Exactly solvable pieces for the SU(5) Heisenberg model on the deltoidal trihexagonal lattice with the diagonals of its squares, J = (1, 1, 1, 1)

SU(5) spins, each with five colours, sit on the infinite deltoidal trihexagonal lattice with the diagonals of its squares. Its 2D cell has six sites (A, B1 to B3, C1, C2), and B1(−1,1) is B1 shifted by (−1,1) cells. Each cell's 24 bonds form four symmetry classes:
class 1, J₁ = 1: A–B1, A–B1(−1,1), A–B2, A–B2(−1,0), A–B3, A–B3(0,1) (making a connected net)
class 2, J₂ = 1: B1–C1, B1–C2, B2–C1, B2–C2(0,1), B3–C1(−1,0), B3–C2 (making a connected net)
class 3, J₃ = 1: B1–B2, B1–B2(0,−1), B1–B3, B1–B3(1,0), B2–B3(1,0), B2–B3(0,1) (diagonals, making a connected net)
class 4, J₄ = 1: A–C1, A–C1(−1,0), A–C1(−1,1), A–C2, A–C2(0,1), A–C2(−1,1) (diagonals, making a connected net)
H = Σ J Pᵢⱼ counts each bond once, and Pᵢⱼ swaps two sites' colours. Bound the ground-state energy per site, e.

Decimal bounds are rounded outwards (lower ones down, upper ones up). Gaps and percentages come from the printed numbers.

Let pₖ be the mean of ⟨P⟩ over class k. The classes have 1, 1, 1 and 1 bonds per site, so e = p₁ + p₂ + p₃ + p₄. An operator inequality on a small piece, averaged over its symmetry copies, constrains p₁, p₂, p₃ and p₄ in any state. Minimizing e under such constraints gives a lower bound. A piece's sites are numbered as listed. The sum C of all swaps within a set equals Σ (column − row) over the boxes of its Young diagram, which has at most five rows, and subsets' diagrams combine by the Littlewood–Richardson rule. Diagrams are given by row lengths, in the order of the C terms.

Single bonds allow −1 ≤ p₁, p₂, p₃, p₄ ≤ 1, so e ≥ −4, with the optimum p = (−1, −1, −1, −1).

Stars.
(a) On the six-arm star {C1, A, B1, B2, A(1,0), B3(1,0), A(1,−1)}, P₁₂+P₁₃+P₁₄+P₁₅+P₁₆+P₁₇ = C(1…7) − C(2…7) has minimum −4, at [2,2,1³] [2,2,1,1] (C = −9, −5) and [3,1⁴] [3,1³] (C = −7, −3), and next −3, for example at [2³,1] [2³] (C = −6, −3). Its bonds 1–3, 1–4, 1–6 (class 2) and 1–2, 1–5, 1–7 (class 4) give 3p₂ + 3p₄ ≥ −4, which the last optimum's −6 violates.
(b) On the eight-arm star {B1, A, B2, B3, C1, C2, B2(0,−1), B3(1,0), A(1,−1)}, P₁₂+P₁₃+P₁₄+P₁₅+P₁₆+P₁₇+P₁₈+P₁₉ = C(1…9) − C(2…9) has minimum −4, at [2⁴,1] [2⁴] (C = −12, −8), [3,2,2,1,1] [3,2,2,1] (C = −8, −4), [3,3,1³] [3,3,1,1] (C = −6, −2) and others, and next −3. Its bonds 1–2, 1–9 (class 1), 1–5, 1–6 (class 2) and 1–3, 1–4, 1–7, 1–8 (class 3) give 2p₁ + 2p₂ + 4p₃ ≥ −4, which the last optimum's −8 violates.
(c) On the twelve-arm star {A, B1, B2, B3, C1, C2, B2(−1,0), B3(0,1), C1(−1,0), C2(0,1), B1(−1,1), C1(−1,1), C2(−1,1)}, P₁₂+P₁₃+P₁₄+P₁₅+P₁₆+P₁₇+P₁₈+P₁₉+P₁,₁₀+P₁,₁₁+P₁,₁₂+P₁,₁₃ = C(1…13) − C(2…13) has minimum −4, at [3⁴,1] [3⁴] (C = −10, −6), [4,3,3,2,1] [4,3,3,2] (C = −6, −2), [4,4,2,2,1] [4,4,2,2] (C = −4, 0) and others, and next −3. Its six class-1 and six class-4 bonds give 6p₁ + 6p₄ ≥ −4, which the last optimum's −12 violates.
By (a), (b) and (c), e = (1/6)(3p₂ + 3p₄) + (1/4)(2p₁ + 2p₂ + 4p₃) + (1/12)(6p₁ + 6p₄) ≥ −2/3 − 1 − 1/3 = −2, now at p = (0, −2/3, −2/3, −2/3).

Simplices gain nothing, as p = (0, −2/3, −2/3, −2/3) still satisfies all 6 inequalities kept for these pieces, which aren't listed here.

Complete multipartite pieces.
(d) On the complete bipartite graph of 2 + 4 sites {A, B1, B2, B3, C1, C2}, P₁₃+P₁₄+P₁₅+P₁₆+P₂₃+P₂₄+P₂₅+P₂₆ = C(1…6) − C(3…6) − C(1,2) has minimum −6, at [2,1⁴] [2,1,1] [1,1] (C = −9, −2, −1), and next −4, for example at [2,2,1,1] [2,2] [1,1] (C = −5, 0, −1). Its bonds 1–3, 1–4 (class 1), 2–5, 2–6 (class 2), 2–3, 2–4 (class 3) and 1–5, 1–6 (class 4) give 2p₁ + 2p₂ + 2p₃ + 2p₄ ≥ −6, which the last optimum's −4 satisfies.
They gain nothing, as p = (0, −2/3, −2/3, −2/3) still satisfies all 14 inequalities kept for these pieces. The others aren't listed here.

Pieces with weighted inner bonds gain nothing, as p = (0, −2/3, −2/3, −2/3) still satisfies all 369 inequalities kept for these pieces, which aren't listed here.

Trial states give upper bounds.
A group of n sites, antisymmetrized in n colours, has P = −1 inside. Between groups of n and m sites with s colours in common, ⟨P⟩ = s/(nm).
Colour {A, B1(−1,1), C1(−1,1)} with 1,2,3, {B1, C2, B2(0,−1)} with 1,2,3, {B2, C1, B3(1,0)} with 2,4,5 and {A(0,1), B3(0,1), C2(0,1)} with 1,4,5, and repeat by (1,0) and (1,−2). Then p₁ = (2 × (−1) + 8 × 1/9 + 2/9 + 1/3)/12 = −5/108, p₂ = (6 × (−1) + 4 × 1/9 + 2/9 + 1/3)/12 = −5/12, p₃ = (2 × (−1) + 8 × 1/9 + 2/9 + 1/3)/12 = −5/108 and p₄ = (2 × (−1) + 8 × 1/9 + 2/9 + 1/3)/12 = −5/108, so e ≤ −5/9 < −0.5555.
Colour {A, B3(0,1), B1(−1,1), B2(−1,1), C1(−1,1)} with 1,2,3,4,5, {B1, B3, C2, A(0,−1), B2(0,−1)} with 1,2,3,4,5, {B2, C1, C2(0,1)} with 1,2,3 and {A(0,1), B3(0,2), B1(−1,2), C1(−1,2), C2(−1,2)} with 1,2,3,4,5, and repeat by (1,0) and (1,−3). Then p₁ = (6 × (−1) + 12 × 1/5)/18 = −1/5, p₂ = (11 × (−1) + 7 × 1/5)/18 = −8/15, p₃ = (7 × (−1) + 11 × 1/5)/18 = −4/15 and p₄ = (4 × (−1) + 14 × 1/5)/18 = −1/15, so e ≤ −16/15 < −1.0666.
Random colours have e = 4/5, and the second state gains 28/15 on that.

Each row keeps the pieces above it, except in the last column. Gaps run from the exact fractions above to the −16/15 of the second state, relative to that gain.
pieces added | inequalities kept for these pieces (the strongest for each left side) | e ≥ | gap | e ≥ from these and single bonds
single bonds | 8 | −4.0000 | 157% | −4.0000
stars | 29 | −2.0000 | 50% | −2.0000
simplices | 6 | −2.0000 | 50% | −4.0000
complete multipartite pieces | 14 | −2.0000 | 50% | −3.0000
pieces with weighted inner bonds | 369 | −2.0000 | 50% | −2.9412
The last column also rests on:
  2p₁ + 2p₂ − p₄ ≥ −3, from weights 2 (1–2, 1–3) and −1 (2–3) on the triangle {B1, A, C1}
  9p₂ − 3p₃ ≥ −6, from weights 3 (1–2, 1–3, 1–4) and −1 (2–3, 2–4, 3–4) on the tetrahedron {C1, B1, B2, B3(1,0)}
  p₁ + 2p₂ + 2p₃ + 2p₄ ≥ −5, from weights 1 (1–3, 1–4, 1–5, 1–6, 2–3, 2–4, 2–5, 2–6) and −1 (1–2) on the 6-site piece {A, B1, B2, B3, C1, C2}
  2p₁ + p₂ + 2p₃ + 2p₄ ≥ −5, from weights 1 (1–3, 1–4, 1–5, 1–6, 2–3, 2–4, 2–5, 2–6) and −1 (1–2) on the 6-site piece {B1, C1, A, B2, B3(1,0), A(1,−1)}
  for complete multipartite pieces, e = (1/2)(2p₁ + 2p₂ + 2p₃ + 2p₄) ≥ −3
  for pieces with weighted inner bonds, e = (1/17)(2p₁ + 2p₂ − p₄) + (1/51)(9p₂ − 3p₃) + (3/17)(p₁ + 2p₂ + 2p₃ + 2p₄) + (6/17)(2p₁ + p₂ + 2p₃ + 2p₄) ≥ −3/17 − 2/17 − 15/17 − 30/17 = −50/17
Of the inequalities kept in all rows together, 410 aren't printed above, as no bound in the table needs them.

So −2.0000 ≤ e ≤ −1.0666. The second state leaves slack 11/5 in (a), 22/15 in (b) and 12/5 in (c). Multiplied by 1/6, 1/4 and 1/12, that is 39.3%, 39.3% and 21.4% of the gap of 14/15. With e ≤ −16/15, single bonds and the lettered inequalities force p₂ ≤ 0.600; p₃ ≤ 0.600; p₄ ≤ 0.934.

Varying J₄ alone also uses:
  6p₁ ≥ −4, from equal weights on the six-arm star {A, B1, B2, B3, B2(−1,0), B3(0,1), B1(−1,1)}
  6p₄ ≥ −4, from equal weights on the six-arm star {A, C1, C2, C1(−1,0), C2(0,1), C1(−1,1), C2(−1,1)}
  9p₂ − 3p₃ ≥ −6, as above
The bound is then a broken line:
J₄ | optimal p | e ≥
0 to 3/7 | (−2/3, −16/21, −2/7, 0) | −12/7
3/7 to 1 | (−1/6, −5/6, −1/2, −1/2) | −3/2 − (1/2)J₄
1 to 2 | (0, −2/3, −2/3, −2/3) | −4/3 − (2/3)J₄